Anticommuting sets for a cluster–Ising model on an infinite decorated chain of three sites per cell

Each site has a spin ½ with Pauli matrices X, Y, Z, and a string is a product of these. H is the sum of h over all shifts of the site numbers by multiples of 3. Enclose the ground-state energy per cell, e₀, for
  (a) h = −Z₃X₄Z₅Z₆ − Z₁X₂Z₆ − 2Z₂Z₄X₆Z₇ − Y₁Y₂ − 2Y₁Y₃ − 2Y₂Y₆ − 3Y₃Y₄
  (b) h = −3Z₃X₄Z₅Z₆ − 2Z₁X₂Z₆ − 3Z₂Z₄X₆Z₇ − 4Z₁Z₂ − 2Z₁Z₃ − Z₂Z₆ − 4Z₃Z₄
  (c) h = −2Z₃X₄Z₅Z₆ − 2Z₁X₂Z₆ − 2Z₂Z₄X₆Z₇ − 3Y₁Y₂ − 3Y₁Y₃ − 3Y₂Y₆ − 3Y₃Y₄

Bounds are rounded outwards (lower ones down, upper ones up). Percentages come from the rounded numbers as printed.

(a) Giving each term its own lowest eigenvalue, e₀ ≥ −12. After averaging the state over shifts, a string and its shifts have the same mean. These terms anticommute:
  Z₃X₄Z₅Z₆ with Y₁Y₃, Y₂Y₆, Y₅Y₉, Y₆Y₇
  Z₁X₂Z₆ with Y₁Y₃, Y₄Y₆, Y₆Y₇
  Z₂Z₄X₆Z₇ with Y₁Y₂, Y₃Y₄, Y₄Y₅, Y₇Y₈, Y₇Y₉
  Y₂Y₆ with Z₆X₇Z₈Z₉
  Y₃Y₄ with Z₄X₅Z₉
A sum Σ aP of mutually anticommuting strings squares to Σ a², so it is at least −√(Σ a²). Splitting the terms into such groups,
  −2Y₁Y₃ − Z₁X₂Z₆ ≥ −√(4 + 1) = −√5
  −3Y₃Y₄ − 2Z₂Z₄X₆Z₇ ≥ −√(9 + 4) = −√13
  −Z₃X₄Z₅Z₆ − 2Y₂Y₆ ≥ −√(1 + 4) = −√5
  −Y₁Y₂ ≥ −1
and e₀ ≥ −1 − 2√5 − √13 ≥ −9.0777.

Putting a = ⟨P⟩ gives Σ⟨P⟩² ≤ 1 on any such set. These inequalities can be added with weights, even where the sets overlap. The weighted sets
  2 × {Z₁X₂Z₆, Y₁Y₃}
  2 × {Z₃X₄Z₅Z₆, Y₂Y₆}
  1 × {Z₂Z₄X₆Z₇, Y₁Y₂}
  3 × {Z₂Z₄X₆Z₇, Y₃Y₄}
add up to 2⟨Z₃X₄Z₅Z₆⟩² + 2⟨Z₁X₂Z₆⟩² + 4⟨Z₂Z₄X₆Z₇⟩² + ⟨Y₁Y₂⟩² + 2⟨Y₁Y₃⟩² + 2⟨Y₂Y₆⟩² + 3⟨Y₃Y₄⟩² ≤ 8. By Cauchy–Schwarz, with each squared coupling divided by its coefficient in that sum,
  ⟨h⟩² ≤ 8·(1/2 + 1/2 + 4/4 + 1 + 4/2 + 4/2 + 9/3) = 80,
so e₀ ≥ −4√5 ≥ −8.9443.

For an upper bound, start from the uniform mixture with Y₁Y₂ = Y₁Y₃ = Y₃Y₄ = 1, repeated every three sites. With c = cos θ and s = sin θ, U = exp(iθG/2) has U†PU = cP + i·sPG if P anticommutes with G. Apply U, with all its repeats, for
  G = Z₂Z₄X₆X₇Y₉, c₁ = 24/25, s₁ = −7/25
Only products of the fixed strings have nonzero means in the starting state, so ⟨Z₃X₄Z₅Z₆⟩ = ⟨Z₁X₂Z₆⟩ = 0, ⟨Z₂Z₄X₆Z₇⟩ = −s₁ = 7/25, ⟨Y₁Y₂⟩ = c₁³ = 13824/15625, ⟨Y₁Y₃⟩ = ⟨Y₃Y₄⟩ = c₁ = 24/25, ⟨Y₂Y₆⟩ = 1. This gives ⟨h⟩ = −2·(7/25) − 13824/15625 − 2·(24/25) − 2 − 3·(24/25) ≤ −8.2447.

Hence −8.9443 ≤ e₀ ≤ −8.2447, a gap of 8.5% of the trial energy's depth below the spectrum's mean (at 0). A ring of 12 sites gives −8.351 (uncertified).

(b) Term by term, e₀ ≥ −19. These terms anticommute:
  Z₃X₄Z₅Z₆ with Z₃Z₄, Z₄Z₅, Z₄Z₆
  Z₁X₂Z₆ with Z₁Z₂, Z₂Z₆
  Z₂Z₄X₆Z₇ with Z₂Z₆, Z₄Z₆, Z₆Z₇
Grouping the terms,
  −4Z₁Z₂ − 2Z₁X₂Z₆ ≥ −√(16 + 4) = −2√5
  −4Z₃Z₄ − 3Z₃X₄Z₅Z₆ ≥ −√(16 + 9) = −5
  −2Z₄Z₆ − 3Z₂Z₄X₆Z₇ ≥ −√(4 + 9) = −√13
  −Z₂Z₆ ≥ −1
and e₀ ≥ −6 − 2√5 − √13 ≥ −14.0777.

The weighted sets
  3 × {Z₁X₂Z₆, Z₁Z₂}
  3 × {Z₃X₄Z₅Z₆, Z₃Z₄}
  1 × {Z₃X₄Z₅Z₆, Z₄Z₅}
  1 × {Z₂Z₄X₆Z₇, Z₂Z₆}
  2 × {Z₂Z₄X₆Z₇, Z₄Z₆}
  1 × {Z₂Z₄X₆Z₇, Z₆Z₇}
add up to 4⟨Z₃X₄Z₅Z₆⟩² + 3⟨Z₁X₂Z₆⟩² + 4⟨Z₂Z₄X₆Z₇⟩² + 4⟨Z₁Z₂⟩² + 2⟨Z₁Z₃⟩² + ⟨Z₂Z₆⟩² + 4⟨Z₃Z₄⟩² ≤ 11. By Cauchy–Schwarz,
  ⟨h⟩² ≤ 11·(9/4 + 4/3 + 9/4 + 16/4 + 4/2 + 1 + 16/4) = 1111/6,
so e₀ ≥ −13.6076.

For an upper bound, start from the uniform mixture with Z₁Z₂ = Z₁Z₃ = Z₃Z₄ = 1, repeated every three sites. Apply U, with all its repeats, in turn for
  G = Z₂Y₆Z₇, c₁ = 12/13, s₁ = −5/13
  G = Z₃Y₄Z₆, c₂ = 24/25, s₂ = −7/25
  G = Y₂Z₆, c₃ = 24/25, s₃ = −7/25
Then ⟨Z₃X₄Z₅Z₆⟩ = −s₂c₃ = 168/625, ⟨Z₁X₂Z₆⟩ = −c₂s₃ = 168/625, ⟨Z₂Z₄X₆Z₇⟩ = −s₁ = 5/13, ⟨Z₁Z₂⟩ = c₂c₃ = 576/625, ⟨Z₁Z₃⟩ = ⟨Z₃Z₄⟩ = c₁c₂ = 288/325, ⟨Z₂Z₆⟩ = c₁c₃ = 288/325. This gives ⟨h⟩ = −3·(168/625) − 2·(168/625) − 3·(5/13) − 4·(576/625) − 2·(288/325) − 288/325 − 4·(288/325) ≤ −12.3873.

Hence −13.6076 ≤ e₀ ≤ −12.3873, a gap of 9.9% of the trial energy's depth below the spectrum's mean (at 0). A ring of 12 sites gives −12.526.

(c) Term by term, e₀ ≥ −18. These terms anticommute:
  Z₃X₄Z₅Z₆ with Y₁Y₃, Y₂Y₆, Y₅Y₉, Y₆Y₇
  Z₁X₂Z₆ with Y₁Y₃, Y₄Y₆, Y₆Y₇
  Z₂Z₄X₆Z₇ with Y₁Y₂, Y₃Y₄, Y₄Y₅, Y₇Y₈, Y₇Y₉
  Y₂Y₆ with Z₆X₇Z₈Z₉
  Y₃Y₄ with Z₄X₅Z₉
Grouping the terms,
  −3Y₁Y₃ − 2Z₁X₂Z₆ ≥ −√(9 + 4) = −√13
  −3Y₃Y₄ − 2Z₂Z₄X₆Z₇ ≥ −√(9 + 4) = −√13
  −2Z₃X₄Z₅Z₆ − 3Y₂Y₆ ≥ −√(4 + 9) = −√13
  −3Y₁Y₂ ≥ −3
and e₀ ≥ −3 − 3√13 ≥ −13.8167.

The weighted sets
  3 × {Z₁X₂Z₆, Y₁Y₃}
  3 × {Z₃X₄Z₅Z₆, Y₂Y₆}
  3 × {Z₂Z₄X₆Z₇, Y₁Y₂}
  1 × {Z₂Z₄X₆Z₇, Y₃Y₄}
  1 × {Z₁X₂Z₆, Y₆Y₇}
  1 × {Z₃X₄Z₅Z₆, Y₆Y₇}
add up to 4⟨Z₃X₄Z₅Z₆⟩² + 4⟨Z₁X₂Z₆⟩² + 4⟨Z₂Z₄X₆Z₇⟩² + 3⟨Y₁Y₂⟩² + 3⟨Y₁Y₃⟩² + 3⟨Y₂Y₆⟩² + 3⟨Y₃Y₄⟩² ≤ 12. By Cauchy–Schwarz,
  ⟨h⟩² ≤ 12·(4/4 + 4/4 + 4/4 + 9/3 + 9/3 + 9/3 + 9/3) = 180,
so e₀ ≥ −6√5 ≥ −13.4165.

For an upper bound, take the state (unnormalized, with Z = 1 on ↑), repeated every three sites:
  5|↑↑↑⟩ + (1 + 5i)|↑↑↓⟩ + (1 + 5i)|↑↓↑⟩ − 5|↑↓↓⟩ + (1 + 5i)|↓↑↑⟩ − 5|↓↑↓⟩ − 5|↓↓↑⟩ + (−1 − 5i)|↓↓↓⟩ on sites 1, 2 and 6, with ⟨Y₁⟩ = ⟨Y₆⟩ = 50/51, ⟨Z₁⟩ = ⟨Z₆⟩ = ⟨X₁Z₂⟩ = ⟨Z₂X₆⟩ = 0, ⟨Y₁Y₂⟩ = ⟨Y₂Y₆⟩ = 1, ⟨Z₁X₂Z₆⟩ = 10/51
A term's mean is the product of its parts' means in the blocks. This gives ⟨h⟩ = −2·(10/51) − 3 − 3·(50/51)·(50/51) − 3 − 3·(50/51)·(50/51) = −3514/289 ≤ −12.1591.

Hence −13.4165 ≤ e₀ ≤ −12.1591, a gap of 10% of the trial energy's depth below the spectrum's mean (at 0). A ring of 12 sites gives −12.447.